Closed-walk bounds for the Kitaev model on a modulated hyperoctagon lattice, K = (3, 1, 2)

Spins 1/2, with their three Pauli matrices Γ, sit on an infinite hyperoctagon lattice with a periodic pattern of couplings. Its 3D cell has eight sites (A1 to A8), and A8(−1,0,0) is A8 shifted by (−1,0,0) cells. Each cell's twelve bonds form three symmetry classes:
class 1, K₁ = 3: A1–A8, A2–A3, A4–A5, A6–A7 (making dimers)
class 2, K₂ = 1: A1–A2, A3–A8(−1,0,0), A4–A7(1,0,0), A5–A6 (making dimers)
class 3, K₃ = 2: A1–A4, A2–A5(0,−1,0), A3–A6(0,−1,1), A7–A8(−1,0,−1) (making dimers)
A site uses a different Γ for each of its bonds in H = Σ K ΓᵢΓⱼ. Bound the ground-state energy per site, e, without assuming a flux sector.

Bounds are rounded outwards (lower ones down, upper ones up). Gaps come from the printed bounds.

Kitaev's mapping turns H into free Majorana fermions with conserved bond signs uᵢⱼ = −uⱼᵢ = ±1. For the best signs, e = −⟨|ε|⟩/2, averaged over the eigenvalues ε of Mᵢⱼ = iKuᵢⱼ. Row sums show |ε| ≤ 6. The moments μₙ = ⟨εⁿ⟩ count closed walks, and odd loops cancel against their reverses. Let w₁, w₂, w₃, w₄, w₅, w₆ be the mean product of iu around these loops, from −1 (π flux) to 1:
w₁: A1–A2–A3–A8(−1,0,0)–A7(0,0,1)–A6(0,0,1)–A3(0,1,0)–A2(0,1,0)–A5–A4, four decagons a cell
w₂: A1–A4–A7(1,0,0)–A6(1,0,0)–A5(1,0,0)–A4(1,0,0)–A1(1,0,0)–A2(1,0,0)–A3(1,0,0)–A8, four decagons a cell
w₃: A1–A2–A5(0,−1,0)–A6(0,−1,0)–A3(0,0,−1)–A8(−1,0,−1)–A7–A6–A5–A4, four decagons a cell
w₄: A1–A4–A5–A2(0,1,0)–A1(0,1,0)–A8(0,1,0)–A3(1,1,0)–A2(1,1,0)–A5(1,0,0)–A4(1,0,0)–A1(1,0,0)–A2(1,0,0)–A3(1,0,0)–A8, four 14-site loops a cell
w₅: A2–A3–A8(−1,0,0)–A7(0,0,1)–A6(0,0,1)–A3(0,1,0)–A2(0,1,0)–A5–A6–A7–A8(−1,0,−1)–A3(0,0,−1)–A6(0,−1,0)–A5(0,−1,0), four 14-site loops a cell
w₆: A1–A2–A5(0,−1,0)–A4(0,−1,0)–A7(1,−1,0)–A6(1,−1,0)–A5(1,−1,0)–A2(1,0,0)–A1(1,0,0)–A4(1,0,0)–A5(1,0,0)–A6(1,0,0)–A7(1,0,0)–A4, four 14-site loops a cell
With ΣK² = 14 at A1,
  μ₂ = 14
  μ₄ = 294
  μ₆ = 7076
  μ₈ = 182182
  μ₁₀ = 4888044 + 12960w₁ + 3240w₂ + 1440w₃
  μ₁₂ = 134903292 + 1337472w₁ + 357696w₂ + 176256w₃
  μ₁₄ = 3800939016 + 85839264w₁ + 24439968w₂ + 12989088w₃ + 163296w₄ + 72576w₅ + 18144w₆

Cauchy–Schwarz gives e ≥ −√μ₂/2 ≥ −1.8709. An even polynomial that touches t = |ε| from above at 2 and 5 uses more:
  5900 + 2211t² − 68t⁴ + t⁶ − 6860t = (t − 2)²(t − 5)²(59 + 14t + t²) ≥ 0.
Averaging gives 6860⟨|ε|⟩ ≤ 23938 for any flux. So e ≥ −11969/6860 > −1.7448.

For a trial sector, take u = 1 along each bond as listed, but −1 on A2–A3 and A4–A5, repeated in every cell. Then w₁ = 1, w₂ = 1, w₃ = 1, w₄ = 1, w₅ = 1 and w₆ = 1, and this sector has μ₄ = 294 and μ₆ = 7076. Hölder's inequality gives e ≤ −√(μ₂³/μ₄)/2 ≤ −1.5275, and polynomials under |ε| of degree 8, 12, 16, 20 and 32 give −1.6477, −1.6872, −1.6993, −1.7067 and −1.7128. An uncertified band sum is −1.7154.

Any even polynomial above |ε| on [0, 6] bounds e from below once every loop is given its worst flux. A linear program picks one of each degree, and Sturm's theorem checks it. The last two columns describe the uncertified optimum, and like the gap they use the loop relations.
degree | loop types | e ≥ | with loop relations | relative gap to −1.7128 | touches at t | w₁, w₂, w₃, w₄
2 | 0 | −1.8709 | −1.8709 | 9.2% | 3.7 | –
4 | 0 | −1.7899 | −1.7899 | 4.5% | 3.1, 6.0 | –
6 | 0 | −1.7427 | −1.7427 | 1.7% | 2.3, 5.0 | –
8 | 0 | −1.7324 | −1.7324 | 1.1% | 2.0, 4.7, 6.0 | –
10 | 3 | −1.7259 | −1.7259 | 0.76% | 1.8, 4.2, 5.4 | 1, 1, 1
12 | 3 | −1.7230 | −1.7230 | 0.60% | 1.6, 3.7, 5.1, 6.0 | 1, 1, 1
14 | 6 | −1.7202 | −1.7202 | 0.43% | 1.4, 3.1, 4.7, 5.6 | 1, 1, 1, 1
16 | 18 | −1.7194 | −1.7191 | 0.37% | 1.4, 2.9, 4.5, 5.4, 6.0 | 1, 1, −1, 1
18 | 49 | −1.7184 | −1.7181 | 0.31% | 1.2, 2.6, 4.2, 5.0, 5.7 | 1, 1, −0.49, 1
20 | 94 | −1.7180 | −1.7176 | 0.28% | 1.2, 2.4, 3.9, 4.8, 5.6, 6.0 | 1, 1, −1, 1
Loops of types 1 and 3 merge into one of type 5, whose sign is their product. That relation requires w₁ − w₃ + w₅ ≤ 1. Without the relations, the optimum at degree 18 has w₁ = 1, w₃ = −1 and w₅ = 1, which makes the left side 3.

The best lower bound is the table's entry for degree 20 with loop relations, from a separate polynomial that isn't printed. So −1.7176 ≤ e ≤ −1.7128. The 0.0048 between the bounds is too wide for this energy argument to fix the sign of w₁, w₂ or w₃. Only w₁, w₂ and w₃ were tested in this way.